Ground-state conditions on ⟨X⟩ for the transverse-field Ising ferromagnet on a modulated honeycomb lattice, J = (−1, −0.4, −1, −0.6), h = 1

Spins 1/2 with Pauli matrices X, Y, Z sit on an infinite honeycomb lattice with a periodic pattern of couplings. Its 2D cell has eight sites (A1 to A4, B1, B2, C1, C2), and C2(1,0) is C2 shifted by (1,0) cells. Each cell's twelve bonds form four symmetry classes:
class 1, J₁ = −1: A1–B1, A2–B2, A3–B1, A4–B2 (making three-site paths)
class 2, J₂ = −0.4: A1–A2, A3–A4 (making dimers)
class 3, J₃ = −1: B1–C2(1,0), B2–C1(−1,0) (making dimers)
class 4, J₄ = −0.6: A1–C1, A2–C2(0,1), A3–C1(0,−1), A4–C2 (making three-site paths)
H = Σ J ZᵢZⱼ − h Σ Xᵢ counts each bond once, with h = 1. Bound x(C), the mean of ⟨X⟩ over the C sites, from both sides, for every periodic state that has the least energy per site, e.

Bounds and ranges are rounded outwards (lower ends down, upper ends up). Widths and percentages come from the printed numbers.

Let z₁, z₂, z₃, z₄ be the means of ⟨ZZ⟩ over each class and x(A), x(B), x(C) those of ⟨X⟩ over each letter's sites. Then e = −0.5 z₁ − 0.1 z₂ − 0.25 z₃ − 0.3 z₄ − 0.5 x(A) − 0.25 x(B) − 0.25 x(C). A ground state is stationary, ⟨[H, O]⟩ = 0 for any local O. It is also stable, ⟨P†[H, P]⟩ ≥ 0, as no local operator P can lower its energy (Bratteli–Kishimoto–Robinson). Both conditions are linear in the state, so they survive averaging over symmetries.

Call C1 site 0 and its neighbours B2(1,0), A1, A3(0,1) sites 1 to 3. Then
  [H, Z₀]/2i = Y₀
  [H, Y₀]/2i = −Z₀ + X₀Z₁ + 0.6 X₀Z₂ + 0.6 X₀Z₃
For P = aZ₀ + ibY₀, stability reads a²(x(C)) + 2ab(1) + b²(x(C) + z₃ + 1.2 z₄) ≥ 0 for all real a and b. So x(C) > 0 and, since |⟨ZZ⟩| ≤ 1, the determinant gives x(C)² + 2.2 x(C) ≥ 1. That alone proves x(C) ≥ 0.386.
Stationarity of Y₀Z₁, with equivalent strings merged, is
  x(C) + ⟨Y₀Y₁⟩ − z₃ + 1.2 ⟨X₀Z₁Z₂⟩ = 0.

Any state bounds e from above. These repeat a unit along the given cell vectors, perhaps with commuting or disjoint gates on top, so that interval arithmetic can evaluate them on the infinite lattice.
optimized unit | repeated by | e ≤
eight unentangled spins | (1,0) (0,1) | −1.3720
eight spins with 12 commuting gates exp(−iθSᶻSᶻ), one a bond, in local axes | (1,0) (0,1) | −1.3772
one 16-site cluster | (1,0) (1,−2) | −1.3769
one 16-site cluster joined by four 4-site gates | (1,0) (1,−2) | −1.3777

The matrix ⟨P†Q⟩ over any list of operators is positive semidefinite in every state. A ground state averaged over symmetries keeps its energy, so entries can be equated under translations and 4 point operations, and many vanish or coincide by spin symmetries and time reversal. Optimizing over the remaining entries, or moments, is a semidefinite program, whose dual certificate is verified in interval arithmetic. Lists are centred on A1, B1 and C1, with 1 included, and reach is the sum of an operator's sites' distances from the centre, in bonds. This positivity uses X, Y, Z to reach 2 (30+30+30); H's own bond strings to reach 3 (9+9+9); other Pauli strings on bonds to reach 1 (24+24+24); products of spins two steps apart to reach 2 (81+81+81). Stability uses X, Y, Z to reach 1 (12+12+12); bond strings to reach 1 (27+27+27). The equations come from those short products O of two listed operators whose commutator needs no new moment. Each row minimizes and maximizes x(C), and also e where no trial energy is assumed.
row | constraints | moments | equations | x(C) | width, of the possible 2 | e | seconds for x(C)
1 | positivity, and e at most the unentangled state's | 1373 | 0 | 0.300 to 0.672 | 19% | ≥ −1.3843 | 3
2 | positivity, and e at most the best trial state's | 1373 | 0 | 0.354 to 0.627 | 14% | ≥ −1.3843 | 3
3 | positivity and stationarity, with no trial state | 1373 | 58 | −0.981 to 0.981 | 98% | −1.3840 to 1.3840 | 2
4 | row 3, and stability for P on one site | 1373 | 58 | 0.448 to 0.945 | 25% | −1.3840 to −1.0316 | 4
5 | row 3, and stability for sums of one-site operators | 1373 | 58 | 0.452 to 0.929 | 24% | −1.3840 to −1.1048 | 4
6 | row 5, with bond strings in those sums | 1373 | 58 | 0.470 to 0.863 | 20% | −1.3840 to −1.1967 | 5
7 | row 6 without stationarity | 1373 | 0 | 0.468 to 0.887 | 21% | −1.3843 to −1.1873 | 3
8 | row 6, and e at most the best trial state's | 1373 | 58 | 0.470 to 0.527 | 2.9% | ≥ −1.3840 | 4
9 | row 8 with longer lists | 3460 | 283 | 0.472 to 0.504 | 1.6% | ≥ −1.3809 | 54

Row 9 takes X, Y, Z to reach 3 (57+57+57); three-spin products to reach 2 (81+81+81) for positivity and X, Y, Z to reach 2 (30+30+30) for stability. The trial energy alone (row 2) leaves a window of 0.273, stability and stationarity alone (row 6) leave 0.393, and together (row 8) they leave 0.057. With no wavefunction at all, the conditions prove e ≤ −1.1967, which is weaker than even the unentangled state.

The rows' certificates aren't printed. Row 9 gives the best lower bound on e, and a trial state the best upper one. So −1.3809 ≤ e ≤ −1.3777, which is 0.0057 to 0.0089 below the unentangled state's −1.3720. Quantum Monte Carlo on 800 sites at temperature 1/10 gives an uncertified −1.3780 ± 0.0004.
The result is 0.472 ≤ x(C) ≤ 0.504, from row 9. The unentangled state has 0.449, which is ruled out, and the best trial state has 0.473. Row 8 also bounds other symmetry-averaged means:
mean | proved range
z₁ | 0.762 to 0.808
z₂ | 0.648 to 0.753
z₃ | 0.768 to 0.822
ZZ on A1–A3 (2 steps apart) | 0.682 to 0.748
ZZ on A1–B2 (2 steps apart) | 0.674 to 0.797
ZZ on A1–A4 (3 steps apart) | 0.619 to 0.759

At other fields, row 6 needs no trial state to give:
h | x(C) | e | width of e's range, relative to its lower end
0.25 | 0.113 to 0.833 | −1.1640 to −0.5527 | 53%
0.5 | 0.229 to 0.906 | −1.2065 to −0.7617 | 37%
0.75 | 0.347 to 0.866 | −1.2789 to −0.9773 | 24%
1.25 | 0.601 to 0.888 | −1.5247 to −1.4209 | 6.8%
1.5 | 0.735 to 0.913 | −1.7018 to −1.6499 | 3.0%
2 | 0.914 to 0.948 | −2.1321 to −2.1192 | 0.61%